A lower bound from overlapping impurity models for a C₂₂H₁₂ hydrocarbon with two pentagons and four hexagons in the Hubbard model

The molecule is C₂₂H₁₂, with the SMILES C1=CC2=CC=CC3=C2C(=C1)C1=C3C2=CC=CC3=C2C1=CC=C3. Its 22 carbons, numbered in that order, have one π orbital each, and the 27 bonds are 1–2–…–10, 11–12–…–22, 1–10, 3–8, 7–12, 9–11, 11–19, 13–18 and 17–22. The Hamiltonian is H = −t Σ hᵢⱼ + U Σ nᵢ↑nᵢ↓, where hᵢⱼ = Σσ (c†ᵢσ cⱼσ + h.c.) hops along a bond. Here t = 1 and U = 1, so energies are in units of t.

We bound E₀, the lowest energy of this finite lattice model with 22 π electrons, by writing H as small impurity models plus free electrons.

Bounds are rounded outwards (lower ones down, upper ones up). Gaps and their percentages come from the printed numbers.

The Hückel levels are −2.674, −2.303, −1.812, −1.775, −1.618, −1.303, −1 (three times), −0.618, −0.495, 0.186, 0.618, 1 (twice), 1.303, 1.360, 1.540, 1.618, 2.228, 2.303 and 2.440, so 22 free electrons close a shell below a gap of 0.681. The best determinant found gives −25.679 and a matrix-product state of bond dimension 320 gives E₀ ≤ −26.008. The difference, 0.329, serves as the correlation energy.

Let P be the spin-summed density matrix of free electrons at a temperature τ. For τ = 0.3, the best of seven tried for single atoms, the chemical potential is −0.06 and the occupations, each rounded from its full value, are over 1.99 (×2), 1.99 (×3), 1.97, 1.92 (×3), 1.73, 1.62, 0.61, 0.19, 0.06 (×2), 0.02 (×2), 0.01 (×2) and under 0.01 (×3). In P, atom i is tied to just one other orbital, its bath fᵢ ∝ Σ Pᵢⱼcⱼ over j ≠ i. Since n↑n↓ = 0.5(n − 1)² + 0.5(n − 1), we take from H, for each atom, the two-orbital piece 0.5(nᵢ − 1)² − vΣσ(c†ᵢσfᵢσ + h.c.) + a(nᵢ − 1) + b(Σσ f†ᵢσfᵢσ − 1), with fᵢ normalized. What remains has no interaction, and the lowest energies of all the parts add up to a lower bound, although the fᵢ overlap. A piece's lowest energy is taken over all electron numbers. Below, fᵢ is row i of 100P, rounded and without its smallest entries, for the first of the equivalent atoms; v, a and b are tuned; and the slack is the piece's mean in the symmetry-averaged trial state less its bound.

atoms | fᵢ ∝ | v | a | b | energy ≥ | slack
1, 5, 15, 21 | 65c₂ + 63c₁₀ − 21c₈ − 11c₄ + 9c₆ − 7c₁₁ + 3c₁₂ | 0.51 | 0.25 | 0.26 | −0.8003 | 0.015
2, 4, 16, 22 | 65c₁ + 54c₃ − 23c₉ − 11c₅ + 6c₁₂ + 5c₁₉ + 3c₄ − 3c₆ | 0.28 | 0.25 | 0.24 | −0.3671 | 0.039
3, 17 | 54c₂ + 54c₄ + 52c₈ − 21c₆ − 21c₁₀ − 4c₁₁ − 4c₁₂ | 0.72 | 0.1 | 0.15 | −1.2122 | 0.013
6, 10, 14, 20 | 63c₅ + 58c₇ − 21c₃ − 10c₁₁ + 9c₁ − 9c₁₃ − 8c₉ + 4c₁₀ + 4c₁₉ − 3c₂ + 3c₂₀ | 0.33 | 0.32 | 0.28 | −0.4564 | 0.028
7, 9, 13, 19 | 58c₆ + 50c₈ + 46c₁₂ − 23c₄ − 9c₁₄ − 8c₁₀ − 7c₁₉ − 6c₉ − 6c₁₁ + 5c₁₆ − 5c₁₈ + 4c₂₀ + 3c₁₃ | 0.41 | 0.23 | 0.21 | −0.6074 | 0.026
8, 18 | 52c₃ + 50c₇ + 50c₉ − 21c₁ − 21c₅ − 9c₁₁ − 9c₁₂ − 5c₁₃ − 5c₁₉ + 4c₁₈ | 0.39 | 0.24 | 0.3 | −0.5703 | 0.035
11, 12 | 53c₁₂ + 46c₉ + 46c₁₉ − 10c₆ − 10c₁₄ − 9c₈ − 9c₁₈ − 7c₁ − 7c₂₁ + 6c₄ − 6c₇ − 6c₁₃ + 6c₁₆ − 4c₃ − 4c₁₇ + 3c₅ + 3c₁₅ | 0.43 | 0.36 | 0.41 | −0.6464 | 0.039

The 22 pieces add up to at least −13.7826. H's one-body matrix less theirs has eigenvalues e = −2.387, −1.870, −1.500, −1.374, −1.334, −0.957, −0.739, −0.545 (twice), −0.451, −0.434, −0.432, −0.430, −0.429, −0.385, −0.147, −0.017, 0.114, 0.167, 0.632, 0.829 and 0.954, and the remainder is Σ e(n − 1) over those orbitals. With 22 electrons Σ e(n − 1) is at least −12.992, so E₀ ≥ −12.992 − 13.7826 = −26.7746. The 22 pieces' slacks add up to 0.606, which is 79% of the 0.7666 between this and the upper bound. The pieces take so much hopping that the gap at the Fermi level shrinks from 0.681 to almost nothing in the remainder.

With P unrounded, τ sets how far the baths reach. A piece can also be a bond with its baths (orthogonalized to it and each other), any one-body terms and tuned shares of U. Each bound is found and verified in about 0.5 s for atoms and 2.4 s for bonds, and gaps are shares of the correlation energy.

τ | neighbours' share of Σ Pᵢⱼ², i ≠ j | E₀ ≥ from 22 atoms | gap | E₀ ≥ from 27 bonds | gap
0.1 | 85% | −26.771 | 232% | −26.314 | 93%
0.2 | 88% | −26.728 | 219% | −26.328 | 97%
0.3 | 90% | −26.701 | 211% | −26.348 | 103%
0.5 | 95% | −26.871 | 262% | −26.390 | 116%
0.7 | 97% | −27.133 | 342% | −26.465 | 139%
1 | 99% | −27.407 | 425% | −26.551 | 165%
2 | 99.9% | −27.715 | 519% | −26.650 | 195%

At τ = 0.1, the 42 connected triples with their baths (up to six orbitals, 100 s) give E₀ ≥ −26.107, a gap of 30%. Without baths, the bounds and gaps are −31.098 (1547%) for atoms, −29.814 (1157%) for bonds, −28.252 (682%) for triples and −27.158 (350%) for connected sets of four. At best, −26.107 ≤ E₀ ≤ −26.008. At other U, the best of those temperatures give:

U | best determinant | E₀ ≤ | τ | E₀ ≥ from atoms | gap | τ | E₀ ≥ from bonds | gap
2 | −20.169 | −21.521 | 0.5 | −23.365 | 136% | 0.7 | −22.378 | 63%
4 | −12.049 | −14.743 | 1 | −18.396 | 136% | 1 | −16.283 | 57%
8 | −6.371 | −8.252 | 2 | −12.065 | 203% | 2 | −9.680 | 76%